Consistent marginals for a spin-½ chain with XZ, ZX and X terms

Each site n ∈ ℤ has a spin ½, with Pauli matrices Xₙ, Yₙ, Zₙ, and

H = Σₙ [XₙZₙ₊₁ + ZₙXₙ₊₁ − Xₙ].

Bound the ground-state energy per site, e, by requiring a cluster's density matrix to look translation invariant.

Gaps and percentages come from the printed, rounded numbers, unless stated otherwise.

On sites 1, 2, 3, sharing each term equally among its copies gives

K = (1/2) (X₁Z₂ + X₂Z₃ + Z₁X₂ + Z₂X₃) − (1/3) (X₁ + X₂ + X₃),

whose translates add up to H. The lowest of the 8 levels of K is −2.0186. The lowest is a root of 9λ³ + 9λ² − 19λ − 1. So e ≥ −2.0186 (bounds are verified and rounded outwards). Averaged over translations, the true state has the same reduced density matrix (marginal) on sites 1, 2 and on 2, 3, and minimizing ⟨K⟩ under that condition raises the bound to −1.9269. To see what matters, each row below requires one more operator to have the same mean on all its copies in the cluster. Each was picked for its gain and simplicity, from up to 13 tried at that step.

operator | copies' means in the previous optimal density matrix | e ≥ | part of the full gain so far
Xₙ | 0.82, 0.43, 0.82 | −1.9732 | 50%
Zₙ | −0.60, −0.48, −0.60 | −1.9269 | 100%

The multipliers of these conditions add terms that cancel between translates. Rounded, they give the certificate

K′ = 0.5 X₁Z₂ + 0.5 X₂Z₃ + 0.5 Z₁X₂ + 0.5 Z₂X₃ + 0.12 X₁ − 1.24 X₂ + 0.12 X₃ − 0.3 Z₁ + 0.6 Z₂ − 0.3 Z₃.

The lowest of the 8 levels of K′ is −1.9274. So e ≥ −1.9274. The last row's −1.9269 uses the multipliers before rounding, in a separate certificate.

On sites 1…4, equal shares give −1.9637, and equal marginals on 1, 2, 3 and on 2, 3, 4 give −1.9054.

operator | copies' means in the previous optimal density matrix | e ≥ | part of the full gain so far | lost if only this row is dropped (from unrounded values)
XₙXₙ₊₁ | 0.43, 0.28, 0.43 | −1.9508 | 22% | under 0.1%
YₙYₙ₊₁ | 0.42, 0.22, 0.42 | −1.9395 | 42% | 9%
ZₙZₙ₊₁ | 0.150, 0.086, 0.150 | −1.9121 | 89% | under 0.1%
Zₙ | −0.585, −0.532, −0.532, −0.585 | −1.9081 | 95% | 10%
Xₙ | 0.724, 0.683, 0.683, 0.724 | −1.9054 | 100% | 5%

Rounded, the multipliers of these conditions give

K″ = 0.35 X₁Z₂ + 0.3 X₂Z₃ + 0.35 X₃Z₄ + 0.35 Z₁X₂ + 0.3 Z₂X₃ + 0.35 Z₃X₄ − 0.05 X₁ − 0.45 X₂ − 0.45 X₃ − 0.05 X₄ + 0.15 X₁X₂ − 0.3 X₂X₃ + 0.15 X₃X₄ + 0.15 Y₁Y₂ − 0.3 Y₂Y₃ + 0.15 Y₃Y₄ + 0.1 Z₁Z₂ − 0.2 Z₂Z₃ + 0.1 Z₃Z₄ − 0.15 Z₁ + 0.15 Z₂ + 0.15 Z₃ − 0.15 Z₄.

The lowest of the 16 levels of K″ is −1.9076. So e ≥ −1.9076. The last row's −1.9054 uses the multipliers before rounding, in a separate certificate.

Matrix-product states of bond dimension χ give e ≤ −1.89418 (χ = 2) and −1.89485 (χ = 4 to 32). The best product state found has −1.76017, so the correlation energy is about 0.13468. The table's three lower bounds impose no condition, equal means for the terms of H, and equal marginals. The gap from the third to −1.89485 is given relative to the correlation energy.

cluster | states | no condition | terms of H | marginals | gap | time
1, 2 | 4 | −2.237 | −2.237 | −2.237 | 254% | 0.3 s
1, 2, 3 | 8 | −2.0186 | −1.961 | −1.9269 | 24% | 0.01 s
1…4 | 16 | −1.9637 | −1.911 | −1.9054 | 7.8% | 0.01 s
1…5 | 32 | −1.9508 | −1.90181 | −1.8967 | 1.4% | 0.02 s
1…6 | 64 | −1.93701 | −1.8977 | −1.89574 | 0.66% | 0.09 s
1…7 | 128 | −1.931 | −1.8966 | −1.89499 | 0.10% | 3 s

Hence −1.89499 ≤ e ≤ −1.89485. The lower bound comes from the marginals on sites 1…7, by a separate certificate that is not printed. On sites 1…7, operators outside H close 92% of the gap left at −1.8966.

uncertified mean | optimum on 3 spins | on 7 | trial state
XₙZₙ₊₁ | −0.617 | −0.585 | −0.585
ZₙXₙ₊₁ | −0.617 | −0.585 | −0.585
Xₙ | 0.694 | 0.725 | 0.726
Zₙ | −0.555 | −0.564 | −0.564

The optimum has entropy under 0.01 bits on sites 1, 2, 3 but 0.31 on 1, 2, a drop that no translation-invariant state can have. On 1…7 the drop is 0.083 bits.

With coefficient g on O = Xₙ, equal marginals within sites 1…6 and freshly optimized trial states with χ ≤ 16 give:

g | e ≥ | e ≤ | product state | gap | ⟨O⟩ at the optimum | in the trial state
−0.25 | −1.412 | −1.398 | −1.181 | 6.5% | 0.506 | 0.575
−0.5 | −1.5558 | −1.5511 | −1.3679 | 2.6% | 0.625 | 0.643
−1 | −1.89574 | −1.89485 | −1.76017 | 0.66% | 0.723 | 0.726
−1.5 | −2.27274 | −2.27252 | −2.17155 | 0.22% | 0.782 | 0.782
−2 | −2.674657 | −2.674601 | −2.598076 | 0.073% | 0.824 | 0.824